A ground-state mean from energy bounds: the transverse-field Ising model on an infinite decorated chain of three sites per cell

Each site has a spin ½ with Pauli matrices X, Y, Z, and a string is a product of these. H is the sum of h over all shifts of the site numbers by multiples of 3. Its ground-state energy is e₀ for each copy of h. Enclose ⟨O⟩ in any ground state that those shifts leave unchanged, for
  (a) h = −2Z₁Z₂ − 3Z₁Z₃ − 3Z₂Z₅ − 5X₁ − 2X₂ − 5X₃
    O = Z₁Z₂ + Z₁Z₃ + Z₂Z₅
  (b) h = 2Z₁Z₂ + 3Z₁Z₃ − Z₂Z₅ − 5X₁ − 3X₂ − 3X₃
    O = X₁ + X₂ + X₃
  (c) h = −Z₁Z₂ − Z₁Z₃ − Z₂Z₅ − 5X₁ − 5X₂ − 5X₃
    O = X₃
  (d) h = −3Z₁Z₂ − 3Z₁Z₃ − 3Z₂Z₅ − X₁ − X₂ − X₃
    O = X₁ + X₂ + X₃

Bounds are rounded outwards (lower ones down, upper ones up). Percentages come from the rounded numbers as printed.

(a) For an upper bound, take these blocks side by side (unnormalized, with Z = 1 on ↑), repeated every three sites:
  4|↑↑⟩ + 3|↑↓⟩ + 4|↓↑⟩ + 6|↓↓⟩ on sites 1 and 3, with ⟨X₁⟩ = 68/77, ⟨Z₁⟩ = −27/77, ⟨X₃⟩ = 72/77, ⟨Z₁Z₃⟩ = 27/77
  |↑⟩ + 6|↓⟩ on site 2, with ⟨X₂⟩ = 12/37, ⟨Z₂⟩ = −35/37
A term's mean is the product of its parts' means in the blocks. This gives ⟨h⟩ = −2·(−27/77)·(−35/37) − 3·(27/77) − 3·(−35/37)·(−35/37) − 5·(68/77) − 2·(12/37) − 5·(72/77) ≤ −14.1393.

From here on, consider only states that H's shifts leave unchanged, so that a string and its shifts have the same mean. If K = h + λO has ⟨K⟩ ≥ L in every such state, then in a ground state λ⟨O⟩ is at least L minus the trial energy.

For λ = 3/2, K = −(1/2)Z₁Z₂ − (3/2)Z₁Z₃ − (3/2)Z₂Z₅ − 5X₁ − 2X₂ − 5X₃. On any set of mutually anticommuting strings P, Σ⟨P⟩² ≤ 1, because the operator Σ⟨P⟩P has the mean Σ⟨P⟩² and squares to that same number. These inequalities can be added with weights. The weighted sets
  1 × {Z₁Z₂, X₁}
  1 × {Z₁Z₃, X₁}
  2 × {Z₁Z₃, X₃}
  1 × {Z₂Z₅, X₂}
add up to ⟨Z₁Z₂⟩² + 3⟨Z₁Z₃⟩² + ⟨Z₂Z₅⟩² + 2⟨X₁⟩² + ⟨X₂⟩² + 2⟨X₃⟩² ≤ 5. By Cauchy–Schwarz, with each squared coupling divided by its coefficient in that sum,
  ⟨K⟩² ≤ 5·((1/4)/1 + (9/4)/3 + (9/4)/1 + 25/2 + 4 + 25/2) = 645/4,
so ⟨O⟩ ≥ (−√(645/4) + 14.1393)/(3/2) ≥ 0.960.

For λ = −3, K = −5Z₁Z₂ − 6Z₁Z₃ − 6Z₂Z₅ − 5X₁ − 2X₂ − 5X₃. The weighted sets
  6 × {Z₁Z₂, X₁}
  1 × {Z₁Z₃, X₁}
  7 × {Z₁Z₃, X₃}
  6 × {Z₂Z₅, X₂}
add up to 6⟨Z₁Z₂⟩² + 8⟨Z₁Z₃⟩² + 6⟨Z₂Z₅⟩² + 7⟨X₁⟩² + 6⟨X₂⟩² + 7⟨X₃⟩² ≤ 20. By Cauchy–Schwarz,
  ⟨K⟩² ≤ 20·(25/6 + 36/8 + 36/6 + 25/7 + 4/6 + 25/7) = 9440/21,
so ⟨O⟩ ≤ (√(9440/21) − 14.1393)/3 ≤ 2.355.

Hence 0.960 ≤ ⟨O⟩ ≤ 2.355, which is 23% of [−3, 3]. Numerically (uncertified, on a ring of 12 sites) ⟨O⟩ ≈ 1.563.

(b) For an upper bound, take the state, repeated every three sites:
  3|↑↑↑⟩ + 4|↑↑↓⟩ + 4|↑↓↑⟩ + 6|↑↓↓⟩ + 6|↓↑↑⟩ + 4|↓↑↓⟩ + 4|↓↓↑⟩ + 3|↓↓↓⟩ on sites 1, 2 and 3, with ⟨X₁⟩ = 68/77, ⟨X₂⟩ = ⟨X₃⟩ = 72/77, ⟨Z₂⟩ = 0, ⟨Z₁Z₂⟩ = ⟨Z₁Z₃⟩ = −27/77
This gives ⟨h⟩ = 2·(−27/77) + 3·(−27/77) − 5·(68/77) − 3·(72/77) − 3·(72/77) = −907/77 ≤ −11.7792.

For λ = 2, K = 2Z₁Z₂ + 3Z₁Z₃ − Z₂Z₅ − 3X₁ − X₂ − X₃. The weighted sets
  7 × {Z₁Z₂, X₁}
  1 × {Z₁Z₂, X₂}
  7 × {Z₁Z₃, X₁}
  5 × {Z₁Z₃, X₃}
  4 × {Z₂Z₅, X₂}
add up to 8⟨Z₁Z₂⟩² + 12⟨Z₁Z₃⟩² + 4⟨Z₂Z₅⟩² + 14⟨X₁⟩² + 5⟨X₂⟩² + 5⟨X₃⟩² ≤ 24. By Cauchy–Schwarz,
  ⟨K⟩² ≤ 24·(4/8 + 9/12 + 1/4 + 9/14 + 1/5 + 1/5) = 2136/35,
so ⟨O⟩ ≥ (−√(2136/35) + 11.7792)/2 ≥ 1.983.

From above we keep the trivial ⟨O⟩ ≤ 3.

Hence 1.983 ≤ ⟨O⟩ ≤ 3.000, which is 17% of [−3, 3]. Numerically ⟨O⟩ ≈ 2.753.

(c) For an upper bound, take the state, repeated every three sites:
  6|↑↑↑⟩ + 5|↑↑↓⟩ + 5|↑↓↑⟩ + 5|↑↓↓⟩ + 5|↓↑↑⟩ + 5|↓↑↓⟩ + 5|↓↓↑⟩ + 6|↓↓↓⟩ on sites 1, 2 and 3, with ⟨X₁⟩ = ⟨X₂⟩ = ⟨X₃⟩ = 110/111, ⟨Z₂⟩ = 0, ⟨Z₁Z₂⟩ = ⟨Z₁Z₃⟩ = 11/111
This gives ⟨h⟩ = −11/111 − 11/111 − 5·(110/111) − 5·(110/111) − 5·(110/111) = −1672/111 ≤ −15.0630.

For λ = 4, K = −Z₁Z₂ − Z₁Z₃ − Z₂Z₅ − 5X₁ − 5X₂ − X₃. The weighted sets
  2 × {Z₁Z₂, X₁}
  1 × {Z₁Z₂, X₂}
  3 × {Z₁Z₃, X₁}
  1 × {Z₁Z₃, X₃}
  4 × {Z₂Z₅, X₂}
add up to 3⟨Z₁Z₂⟩² + 4⟨Z₁Z₃⟩² + 4⟨Z₂Z₅⟩² + 5⟨X₁⟩² + 5⟨X₂⟩² + ⟨X₃⟩² ≤ 11. By Cauchy–Schwarz,
  ⟨K⟩² ≤ 11·(1/3 + 1/4 + 1/4 + 25/5 + 25/5 + 1) = 781/6,
so ⟨O⟩ ≥ (−√(781/6) + 15.063)/4 ≥ 0.913.

From above we keep the trivial ⟨O⟩ ≤ 1.

Hence 0.913 ≤ ⟨O⟩ ≤ 1.000, which is 4.4% of [−1, 1]. Numerically ⟨O⟩ ≈ 0.995.

(d) For an upper bound, take the state, repeated every three sites:
  7|↑↑↑⟩ + |↑↑↓⟩ + |↓↑↑⟩ on sites 1, 2 and 3, with ⟨X₁⟩ = ⟨X₃⟩ = 14/51, ⟨X₂⟩ = 0, ⟨Z₂⟩ = 1, ⟨Z₁Z₂⟩ = 49/51, ⟨Z₁Z₃⟩ = 47/51
This gives ⟨h⟩ = −3·(49/51) − 3·(47/51) − 3 − 14/51 − 14/51 = −469/51 ≤ −9.1960.

For λ = 1, K = −3Z₁Z₂ − 3Z₁Z₃ − 3Z₂Z₅. The weighted sets
  1 × {Z₁Z₂}
  1 × {Z₁Z₃}
  1 × {Z₂Z₅}
add up to ⟨Z₁Z₂⟩² + ⟨Z₁Z₃⟩² + ⟨Z₂Z₅⟩² ≤ 3. By Cauchy–Schwarz,
  ⟨K⟩² ≤ 3·(9 + 9 + 9) = 81,
so ⟨O⟩ ≥ (−√81 + 9.196) ≥ 0.196.

For λ = −1, K = −3Z₁Z₂ − 3Z₁Z₃ − 3Z₂Z₅ − 2X₁ − 2X₂ − 2X₃. The weighted sets
  1 × {Z₁Z₂, X₁}
  1 × {Z₁Z₃, X₃}
  1 × {Z₂Z₅, X₂}
add up to ⟨Z₁Z₂⟩² + ⟨Z₁Z₃⟩² + ⟨Z₂Z₅⟩² + ⟨X₁⟩² + ⟨X₂⟩² + ⟨X₃⟩² ≤ 3. By Cauchy–Schwarz,
  ⟨K⟩² ≤ 3·(9 + 9 + 9 + 4 + 4 + 4) = 117,
so ⟨O⟩ ≤ (√117 − 9.196) ≤ 1.621.

Hence 0.196 ≤ ⟨O⟩ ≤ 1.621, which is 24% of [−3, 3]. Numerically ⟨O⟩ ≈ 0.618.